Ising ring of six spins with a uniform cavity mode

With Pauli matrices X, Y, Z, and no cut-off on the quanta, whose energy is the unit,
H = h + a†a + gV(a + a†), g = 0.3,
h = 0.25(X₁ + X₂ + X₃ + X₄ + X₅ + X₆) + Z₁Z₂ + Z₁Z₆ + Z₂Z₃ + Z₃Z₄ + Z₄Z₅ + Z₅Z₆,
V = X₁ + X₂ + X₃ + X₄ + X₅ + X₆.
Enclose the lowest energy E.

Bounds are rounded outwards (lower ones down, upper ones up). Gaps come from the printed numbers.

h has the lowest level −6.0942. With |A|² = A†A, dropping |a + gV|² leaves h − 0.09V² ≥ −6.948, where
V² = 6 + 2(X₁X₂ + X₁X₃ + X₁X₄ + X₁X₅ + X₁X₆ + X₂X₃ + X₂X₄ + X₂X₅ + X₂X₆ + X₃X₄ + X₃X₅ + X₃X₆ + X₄X₅ + X₄X₆ + X₅X₆).
The bound ignores the commutators
C = [h, V] = 2i(Y₁Z₂ + Z₁Y₂ + Y₁Z₆ + Z₁Y₆ + Y₂Z₃ + Z₂Y₃ + Y₃Z₄ + Z₃Y₄ + Y₄Z₅ + Z₄Y₅ + Y₅Z₆ + Z₅Y₆),
D = [V, C] = 8(Y₁Y₂ − Z₁Z₂ + Y₁Y₆ − Z₁Z₆ + Y₂Y₃ − Z₂Z₃ + Y₃Y₄ − Z₃Z₄ + Y₄Y₅ − Z₄Z₅ + Y₅Y₆ − Z₅Z₆),
C†C = 48 + 8(X₁X₂ + Y₁Y₃ + Z₁Z₃ + Y₁Y₅ + Z₁Z₅ + X₁X₆ + X₂X₃ + Y₂Y₄ + Z₂Z₄ + Y₂Y₆ + Z₂Z₆ + X₃X₄ + Y₃Y₅ + Z₃Z₅ + X₄X₅ + Y₄Y₆ + Z₄Z₆ + X₅X₆) + 8(Y₁Z₂Y₃Z₄ + Y₁Z₂Z₃Y₄ + Z₁Y₂Y₃Z₄ + Z₁Y₂Z₃Y₄ + Y₁Y₂Z₃Z₆ + Y₁Z₂Y₃Z₆ + Z₁Y₂Z₃Y₆ + Z₁Z₂Y₃Y₆ + Y₁Z₂Y₄Z₅ + Y₁Z₂Z₄Y₅ + Z₁Y₂Y₄Z₅ + Z₁Y₂Z₄Y₅ + Y₁Z₂Y₅Z₆ + Y₁Z₂Z₅Y₆ + Z₁Y₂Y₅Z₆ + Z₁Y₂Z₅Y₆ + Y₁Y₃Z₄Z₆ + Y₁Z₃Y₄Z₆ + Z₁Y₃Z₄Y₆ + Z₁Z₃Y₄Y₆ + Y₁Y₄Z₅Z₆ + Y₁Z₄Y₅Z₆ + Z₁Y₄Z₅Y₆ + Z₁Z₄Y₅Y₆ + Y₂Z₃Y₄Z₅ + Y₂Z₃Z₄Y₅ + Z₂Y₃Y₄Z₅ + Z₂Y₃Z₄Y₅ + Y₂Z₃Y₅Z₆ + Y₂Z₃Z₅Y₆ + Z₂Y₃Y₅Z₆ + Z₂Y₃Z₅Y₆ + Y₃Z₄Y₅Z₆ + Y₃Z₄Z₅Y₆ + Z₃Y₄Y₅Z₆ + Z₃Y₄Z₅Y₆).

Eigenstates have ⟨[H, Va]⟩ = ⟨(C − V)a − gV²⟩ = 0. Adding cg times this and its adjoint turns the square into |a + g(1 − c)V − gcC|², and leaves h − g²[(1 + c²)V² − c(1 − c)D + c²C†C]. Its lowest level, a lower bound on E for any c, is at least −6.754 at c = 0.05, −6.628 at 0.1, −6.572 at 0.15, −6.590 at 0.2 and −6.693 at 0.25 (near the best of eleven values tried, 20 ms in all). For c = 0.15 the operator is
h − 0.092025V² + 0.011475D − 0.002025C†C.

The adiabatic bound works with the coordinate q = (a + a†)/2 instead. The zero-point energy of an oscillator of frequency κ gives a†a ≥ (1 − κ²)q² − (1 − κ)/2, and what is left can be minimized at each q. The lowest level of h + 0.6qV is concave in q, so it lies above its chords, and its slope is at most 3.6 in size. At q = −2.4, −2, …, 2.4 it is at least −8.533, −7.54, −6.808, −6.339, −6.08, −6.001, −6.095, −6.369, −6.858, −7.614, −8.625, −9.8, −11.064. With κ = 0.25 the worst piece is −5.346 − 1.89q + 0.9375q² − 0.375, at q ≈ 1.008, so E ≥ −6.674. A finer and wider grid gives −6.640 at κ = 0.25, and a coherent state at q = 0.6 gives E ≤ −6.223.

Ritz gives −6.261 with 1 quantum, −6.330 with 2, −6.392 with 4 and −6.41421 with 8. From below, E ≥ x if every 64×64 pivot Fₙ = h + n − x − (n + 1)g²VFₙ₊₁⁻¹V is positive, where a completed square shows Fₙ ≥ n/2 for large n. With that and Ritz at 25 quanta, E is in [−6.4146146, −6.4146145] (0.1 s). Relative to the shift from h's level (≈ 0.320) the gaps are 167% (square), 49% (commutator) and 70% (adiabatic).

uncertified means | h | V² | D | C†C
lowest level at c = 0 | −5.64 | 14.52 | 50.58 | 76.71
at c = 0.15 | −5.53 | 15.51 | 47.81 | 81.12
Ritz state, with ⟨a†a⟩ ≈ 0.68 | −5.47 | 14.15 | 45.10 | 95.32

As g varies, with the lower bounds on the left:
g | square | commutator (c) | adiabatic (κ) | E | coherent state
0.075 | −6.132 | −6.111 (0.15) | −6.162 (0.92) | [−6.105, −6.104] | −6.097
0.15 | −6.253 | −6.164 (0.15) | −6.254 (0.8) | [−6.139, −6.138] | −6.108
0.225 | −6.488 | −6.277 (0.15) | −6.388 (0.6) | [−6.212, −6.211] | −6.136
0.3 | −6.948 | −6.572 (0.15) | −6.640 (0.25) | [−6.415, −6.414] | −6.223
0.45 | −9.687 | −9.489 (0.05) | −9.859 (0.05) | [−9.387, −9.386] | −9.366
0.6 | −14.955 | −14.838 (0.05) | −15.292 (0) | [−14.798, −14.797] | −14.788